Proving Temple's hypothesis for ¹A₁, ³A₁ and ³B₂ in LiH₄⁵⁺ (centred square, R = 1.5 bohr)

Two electrons move in the continuum around fixed nuclei: Li, H(2), H(3) and H(4) go round a square, at a distance R from H(1) at its centre, where R = 1.5. In atomic units Ĥ = h₁ + h₂ + 1/r₁₂, with h = −∇²/2 − 1/r_H(1) − 3/r_Li − 1/r_H(2) − 1/r_H(3) − 1/r_H(4). Energies omit the nuclear repulsion, 3·1/1.5 + 3/1.5 + 2·1/2.121 + 2·3/2.121 + 1/3 + 3/3 ≈ 9.105. The point group is C2v, with H(1) at (0, 0, −0.43), Li at (0, 0, 1.07), H(2) at (0, 1.50, −0.43) and H(3) at (0, 0, −1.93) and the others placed by symmetry. In each of the sectors ¹A₁ (totally symmetric), ³A₁ and ³B₂ (transforming like y), the levels are E₀ ≤ E₁ ≤ …, with each multiplet counted once. How much repulsion must a bound on E₁ keep for Temple's inequality to bound E₀?

Bounds are rounded outwards (lower ones and ρ down, upper ones up). Gaps and widths come from the printed numbers, and the gaps are rounded up.

For a normalized ψ of K symmetrized correlated Gaussians, λ = ⟨Ĥ⟩ is an upper bound and r = (Ĥ − λ)ψ is the residual. If λ < ρ ≤ E₁, then (Ĥ − E₀)(Ĥ − ρ) ≥ 0, which gives Temple's E₀ ≥ λ − ‖r‖²/(ρ − λ). Even with half its kinetic energy, h is certified to stay above −12.9. So with T the electrons' kinetic energy and any s > 0, Ĥ + c ≥ (T + s)/2 for c = 25.8 + s/2. Dividing the product by Ĥ + c discounts the residual's short wavelengths, and gives the weighted bound E₀ ≥ λ − μ(ρ + c)/(ρ − λ) for a certified μ ≥ 2⟨r|(T + s)⁻¹|r⟩. Both norms are rounded up far enough to cover the rounding of λ.

The states of h below −1.19 are counted by the eigenvalues above 1 of its Birman–Schwinger kernel. Expanding that in 1925 Sturmians, with a bound on the rest, shows that eigenvalue number 28 is at most 0.974, so there are only 27: 12×a₁ + 6×b₂ + 6×b₁ + 3×a₂. Gaussian orbitals |i⟩ approximate those, and 4×a₁ + 2×b₁ + b₂ more, marked °, allow for correlation. Bounds on their residuals prove h ≥ Σ eᵢ|i⟩⟨i| − 1.19(1 − P), where P projects on all 34. These are the main ones used below, with their radius about the centre of charge, their mean inverse distance from each kind of centre (which shows where they sit) and their e:

orbital | √⟨r²⟩ | ⟨1/r_H(1)⟩ | ⟨1/r_Li⟩ | ⟨1/r_H(2)⟩ | ⟨1/r_H(3)⟩ | e
1a₁ | 1.17 | 0.70 | 2.96 | 0.48 | 0.34 | −6.472
2a₁ | 1.18 | 1.39 | 0.77 | 0.69 | 0.64 | −4.104
1b₂ | 1.60 | 0.72 | 0.65 | 0.79 | 0.44 | −3.335
3a₁ | 1.9 | 0.74 | 0.58 | 0.51 | 1.11 | −2.839
4a₁ | 2.1 | 0.67 | 0.66 | 0.62 | 0.37 | −2.664
2b₂ | 1.9 | 0.57 | 0.72 | 0.59 | 0.42 | −2.479
5a₁ | 2.3 | 0.55 | 0.70 | 0.57 | 0.35 | −2.311
6a₁ | 2.4 | 0.63 | 0.54 | 0.44 | 0.46 | −2.032
7a₁ | 2.4 | 0.52 | 0.53 | 0.45 | 0.63 | −1.822
3b₂ | 2.9 | 0.46 | 0.43 | 0.44 | 0.32 | −1.794
4b₂ | 2.7 | 0.45 | 0.42 | 0.49 | 0.51 | −1.662
8a₁ | 3.4 | 0.42 | 0.37 | 0.35 | 0.46 | −1.533
5b₂ | 3.3 | 0.36 | 0.37 | 0.37 | 0.30 | −1.386
6b₂ | 3.4 | 0.37 | 0.37 | 0.36 | 0.31 | −1.375
13a₁° | 2.4 | 0.73 | 1.26 | 0.55 | 0.77 | −0.913
7b₂° | 2.5 | 0.54 | 1.14 | 0.57 | 0.35 | −0.666

Without repulsion a configuration has its bare energy, the sum of its e. A state with an electron outside P is only known to lie above −6.472 − 1.19 = −7.662, a ceiling on every bound from these orbitals. Bazley's projection restores part of the repulsion: by Cauchy–Schwarz, 1/r₁₂ is at least the operator that is (Q r₁₂ Q)⁻¹ on a set Q of configurations and 0 elsewhere, so that replacement lowers every level. A bound is set either by an eigenvalue of the matrix inside Q or by something left outside. Q starts from the lowest two configurations. Each later step adds the lowest one outside if that holds the bound down, and otherwise the one that gains most at that step. The first few give a certificate: with their bare energies D on a diagonal and a rounded matrix M ≥ Q r₁₂ Q, completing squares in D + M⁻¹ − x leaves as many negative ones as there are eigenvalues below x. That is done with the exact M⁻¹ and shown rounded, without terms under 0.0005, and rounding M and x can leave it a little below the table's row for the same configurations. The conclusions use each table's last row, and not these short certificates. Each table also shows how far below λ the two bounds on E₀ fall with that ρ, rounded up.

¹A₁ has 16·17/2 (a₁⊗a₁) + 7·8/2 (b₂⊗b₂) + 8·9/2 (b₁⊗b₁) + 3·4/2 (a₂⊗a₂) = 206 configurations. With K = 128 (37 s), λ = −11.262202, ‖r‖² = 0.533, s = 5, c = 28.3 and μ = 1.30×10⁻⁵.

added to Q | its bare energy | ρ set by | ρ | ρ − λ | Temple gap | weighted gap
nothing |  | 1a₁ 2a₁ | −10.576 | 0.686202 | 0.777 | 0.000336
(1a₁)² | −6.472 − 6.472 = −12.944 | 1a₁ 2a₁ | −10.576 | 0.686202 | 0.777 | 0.000336
1a₁ 2a₁ | −6.472 − 4.104 = −10.576 | Q's matrix | −9.961 | 1.301202 | 0.410 | 0.000184
1a₁ 3a₁ | −6.472 − 2.839 = −9.311 | Q's matrix | −9.935 | 1.327202 | 0.402 | 0.000180
1a₁ 7a₁ | −6.472 − 1.822 = −8.294 | Q's matrix | −9.929 | 1.333202 | 0.400 | 0.000180
1a₁ 13a₁° | −6.472 − 0.913 = −7.385 | Q's matrix | −9.924 | 1.338202 | 0.399 | 0.000179
1a₁ 5a₁ | −6.472 − 2.311 = −8.783 | Q's matrix | −9.919 | 1.343202 | 0.397 | 0.000178
all 206 |  | Q's matrix | −9.882 | 1.380202 | 0.387 | 0.000174

Dropping the repulsion already gives ρ > λ. For the first three, with x = −9.937:

rows of M | rows of M⁻¹, to four decimals | diagonal of D + M⁻¹ − x
0.744  −0.176  −0.062 | 1.3882  0.1629  0.0673 | −1.6188
−0.176  1.703  −0.492 | 0.1629  0.6422  0.1320 | 0.0032
−0.062  −0.492  2.470 | 0.0673  0.1320  0.4328 | 1.0588

The quadratic form is about −1.619(v₁ − 0.101v₂ − 0.042v₃)² + 1.062(v₃ + 0.131v₂)² + 0.0014v₂². Outside Q nothing is below 1a₁ 4a₁ at −9.136, so E₁ ≥ −9.937, against the table's −9.935.

³A₁ has 16·15/2 (a₁⊗a₁) + 7·6/2 (b₂⊗b₂) + 8·7/2 (b₁⊗b₁) + 3·2/2 (a₂⊗a₂) = 172 configurations. With K = 256 (130 s), λ = −9.960084, ‖r‖² = 0.328, s = 5, c = 28.3 and μ = 6.98×10⁻⁶.

added to Q | its bare energy | ρ set by | ρ | ρ − λ | Temple gap | weighted gap
nothing |  | 1a₁ 3a₁ | −9.311 | 0.649084 | 0.506 | 0.000205
1a₁ 2a₁ | −6.472 − 4.104 = −10.576 | 1a₁ 3a₁ | −9.311 | 0.649084 | 0.506 | 0.000205
1a₁ 3a₁ | −6.472 − 2.839 = −9.311 | 1a₁ 4a₁ | −9.136 | 0.824084 | 0.399 | 0.000163
1a₁ 4a₁ | −6.472 − 2.664 = −9.136 | Q's matrix | −8.887 | 1.073084 | 0.306 | 0.000127
1a₁ 7a₁ | −6.472 − 1.822 = −8.294 | Q's matrix | −8.876 | 1.084084 | 0.303 | 0.000126
1a₁ 6a₁ | −6.472 − 2.032 = −8.504 | Q's matrix | −8.869 | 1.091084 | 0.301 | 0.000125
1a₁ 8a₁ | −6.472 − 1.533 = −8.005 | Q's matrix | −8.866 | 1.094084 | 0.300 | 0.000124
all 172 |  | Q's matrix | −8.846 | 1.114084 | 0.295 | 0.000122

Dropping the repulsion already gives ρ > λ. For the first three, with x = −8.888:

rows of M | rows of M⁻¹, to four decimals | diagonal of D + M⁻¹ − x
1.795  −0.434  −0.169 | 0.5866  0.1020  0.0509 | −1.1014
−0.434  2.510  −0.030 | 0.1020  0.4162  0.0148 | −0.0068
−0.169  −0.030  2.007 | 0.0509  0.0148  0.5028 | 0.2548

The quadratic form is about −1.101(v₁ − 0.093v₂ − 0.046v₃)² + 0.257(v₃ + 0.076v₂)² + 0.0012v₂². Outside Q nothing is below 1a₁ 5a₁ at −8.783, so E₁ ≥ −8.888, against the table's −8.887.

³B₂ has 16·7 (a₁⊗b₂) + 8·3 (b₁⊗a₂) = 136 configurations. With K = 128 (37 s), λ = −9.22403, ‖r‖² = 0.691, s = 5, c = 28.3 and μ = 4.62×10⁻⁵.

added to Q | its bare energy | ρ set by | ρ | ρ − λ | Temple gap | weighted gap
nothing |  | 1a₁ 2b₂ | −8.951 | 0.27303 | 2.54 | 0.00328
1a₁ 1b₂ | −6.472 − 3.335 = −9.807 | 1a₁ 2b₂ | −8.951 | 0.27303 | 2.54 | 0.00328
1a₁ 2b₂ | −6.472 − 2.479 = −8.951 | Q's matrix | −8.406 | 0.81803 | 0.845 | 0.00113
1a₁ 4b₂ | −6.472 − 1.662 = −8.134 | Q's matrix | −8.397 | 0.82703 | 0.836 | 0.00112
1a₁ 7b₂° | −6.472 − 0.666 = −7.138 | Q's matrix | −8.388 | 0.83603 | 0.827 | 0.00111
1a₁ 6b₂ | −6.472 − 1.375 = −7.847 | Q's matrix | −8.378 | 0.84603 | 0.817 | 0.00109
1a₁ 5b₂ | −6.472 − 1.386 = −7.858 | Q's matrix | −8.375 | 0.84903 | 0.814 | 0.00109
all 136 |  | Q's matrix | −8.360 | 0.86403 | 0.800 | 0.00107

Dropping the repulsion already gives ρ > λ. For the first three, with x = −8.398:

rows of M | rows of M⁻¹, to four decimals | diagonal of D + M⁻¹ − x
1.884  −0.410  0.014 | 0.5566  0.1191  0.0159 | −0.8524
−0.410  1.978  −0.467 | 0.1191  0.5502  0.0846 | −0.0028
0.014  −0.467  3.016 | 0.0159  0.0846  0.3446 | 0.6086

The quadratic form is about −0.852(v₁ − 0.140v₂ − 0.019v₃)² + 0.609(v₃ + 0.143v₂)² + 0.0015v₂². Outside Q nothing is below 1a₁ 3b₂ at −8.266, so E₁ ≥ −8.398, against the table's −8.397.

Below, E₀ is enclosed by λ and the smallest gap. Separate Ritz calculations bound E₁ from above. The width of E₀'s enclosure is given relative to the ionization energy (the ion's ground energy, from a separate trial function, less this level's upper bound: −6.469 + 11.262 = 4.793 for ¹A₁, −6.469 + 9.960 = 3.491 for ³A₁, −6.469 + 9.224 = 2.755 for ³B₂).

sector | leading configurations of E₀ → E₁ (uncertified) | E₀ | width | E₁ | E₁ − E₀
¹A₁ | (1a₁)² (95%) → 1a₁ 2a₁ (91%) | [−11.262376, −11.262202] | 0.0036% | [−9.882, −9.838] | [1.380, 1.425]
³A₁ | 1a₁ 2a₁ (98%) → 1a₁ 3a₁ (94%) | [−9.960206, −9.960084] | 0.0035% | [−8.846, −8.831] | [1.114, 1.130]
³B₂ | 1a₁ 1b₂ (96%) → 1a₁ 2b₂ (92%) | [−9.22510, −9.22403] | 0.039% | [−8.36, −8.331] | [0.864, 0.895]

The second Ritz value of ψ's Gaussians, −9.833 in ¹A₁, −8.825 in ³A₁ and −8.321 in ³B₂, is above E₁ and would be a false ρ. The lowest triplet is ³A₁, as the same methods give ³B₂ ≥ −9.22510, ³B₁ ≥ −8.785 and ³A₂ ≥ −8.055.